The magnetization curve of the spin-½ Heisenberg dimerized J₁–J₂ chain

Each cell n ∈ ℤ has spins aₙ and bₙ of length ½ (ħ = 1), and

H = H₀ − h Sᶻ_total, with H₀ = Σₙ [−aₙ·bₙ + bₙ·aₙ₊₁ + 0.25 (aₙ·aₙ₊₁ + bₙ·bₙ₊₁)].

Bound M, the ground state's Sᶻ per cell, for h ≥ 0.

Bounds on energies, M and h are rounded outwards (lower ones down, upper ones up). Widths come from the printed bounds.

Let e(h) be the ground-state energy per cell. At h = 0.4, the translates of

K = −0.95 a₁·b₁ − 0.05 a₂·b₂ + 0.75 b₁·a₂ + 0.25 b₂·a₃ + 0.25 a₂·a₃ + 0.25 b₁·b₂ + 0.05 aᶻ₁ − 0.3 aᶻ₂ − 0.15 aᶻ₃ − 0.25 bᶻ₁ − 0.15 bᶻ₂

add up to H. The lowest sectors of K begin at −0.522 for total Sᶻ = −3/2 (5 states), −0.971 for −½ (10), −0.962 for ½ (10) and −0.810 for 3/2 (5). So e(0.4) ≥ −0.971.

Below, L ≤ e comes in the same way from clusters of up to nine spins, with the best added operator that cancels between translates. These are separate certificates, which are not printed, and L(0.4) = −0.9244 improves on the bound from K. A matrix-product state with ⟨H₀⟩ ≤ ε and magnetization m (both rounded safely) gives e ≤ U = ε − hm, rounded up. Reversing all spins shows that M ≥ 0 for h > 0. A ground state at h is a trial state at h′, so (h′ − h)M ≤ U(h) − L(h′), and the best h′ on each side gives the last column. A cluster certificate proves M = 1 for h > 1.501.

h | ε | m | U | L | proved M
0 | −0.9217 | 0 | −0.9217 | −0.9243 | within ±0.0068
0.2 | −0.9217 | 0 | −0.9217 | −0.9243 | 0 to 0.014
0.4 | −0.9217 | 0 | −0.9217 | −0.9244 | 0 to 0.073
0.6 | −0.8508 | 0.1288 | −0.928 | −0.9362 | 0.01 to 0.27
0.8 | −0.7366 | 0.2928 | −0.9708 | −0.9801 | 0.17 to 0.43
1 | −0.5985 | 0.4461 | −1.0446 | −1.056 | 0.32 to 0.59
1.2 | −0.4217 | 0.6067 | −1.1497 | −1.161 | 0.46 to 0.74
1.4 | −0.1818 | 0.7906 | −1.2886 | −1.2973 | 0.63 to 0.94
1.6 | 0.125 | 1 | −1.475 | −1.475 | 1

The trial energy −0.9217 exceeds L(0.4) by at most 0.0027, so M ≤ 0.0027/(0.4 − h) below 0.4. For 0 < h ≤ 0.3, this keeps M within 0 to 0.027. The trial state at h = 0 has, averaged over n, ⟨aₙ·bₙ⟩ = 0.182, ⟨bₙ·aₙ₊₁⟩ = −0.624, ⟨aₙ·aₙ₊₁⟩ = −0.231 and ⟨bₙ·bₙ₊₁⟩ = −0.231.

At h = 0.2, the rows 0 and 0.4 give (−0.9243 + 0.9217)/0.2 ≤ M ≤ (−0.9217 + 0.9244)/0.2. That interval depends on the cluster (a run of sites in the order a₁, b₁, a₂, …) as follows. The row a₁…a₃ beats the −0.971 of K on the same cluster, because K has only simple weights and no other added operator.

best of up to three clusters of each length, by the sum of both L | L(0) | L(0.4) | M(0.2) | width, as a part of saturation | time
b₁…a₃ | −1.027 | −1.027 | 0 to 0.53 | 53% | 0.06 s
a₁…a₃ | −0.951 | −0.952 | 0 to 0.16 | 16% | 0.1 s
a₁…b₃ | −0.934 | −0.937 | 0 to 0.077 | 7.7% | 0.2 s
a₁…a₄ | −0.9307 | −0.9307 | 0 to 0.045 | 4.5% | 0.2 s
a₁…b₄ | −0.9307 | −0.9307 | 0 to 0.045 | 4.5% | 0.4 s
first table (up to 9 spins) | −0.9243 | −0.9244 | 0 to 0.014 | 1.4% | 6 s

The rounded table can't prove an exactly flat plateau, but it limits how wide one can be. A state of magnetization M has ⟨H₀⟩ ≥ L + hM for every row of the first table. To be a ground state it must lie at or below every trial energy, which is possible only between the fields listed here for chosen values of M.

M | ⟨H₀⟩ ≥ | lowest h | highest h
0 | −0.9243 | 0 | (−0.8508 + 0.9243)/0.1288 ≤ 0.58
1/2 | −0.556 | (−0.556 + 0.7366)/(0.5 − 0.2928) ≥ 0.87 | (−0.4217 + 0.556)/(0.6067 − 0.5) ≤ 1.26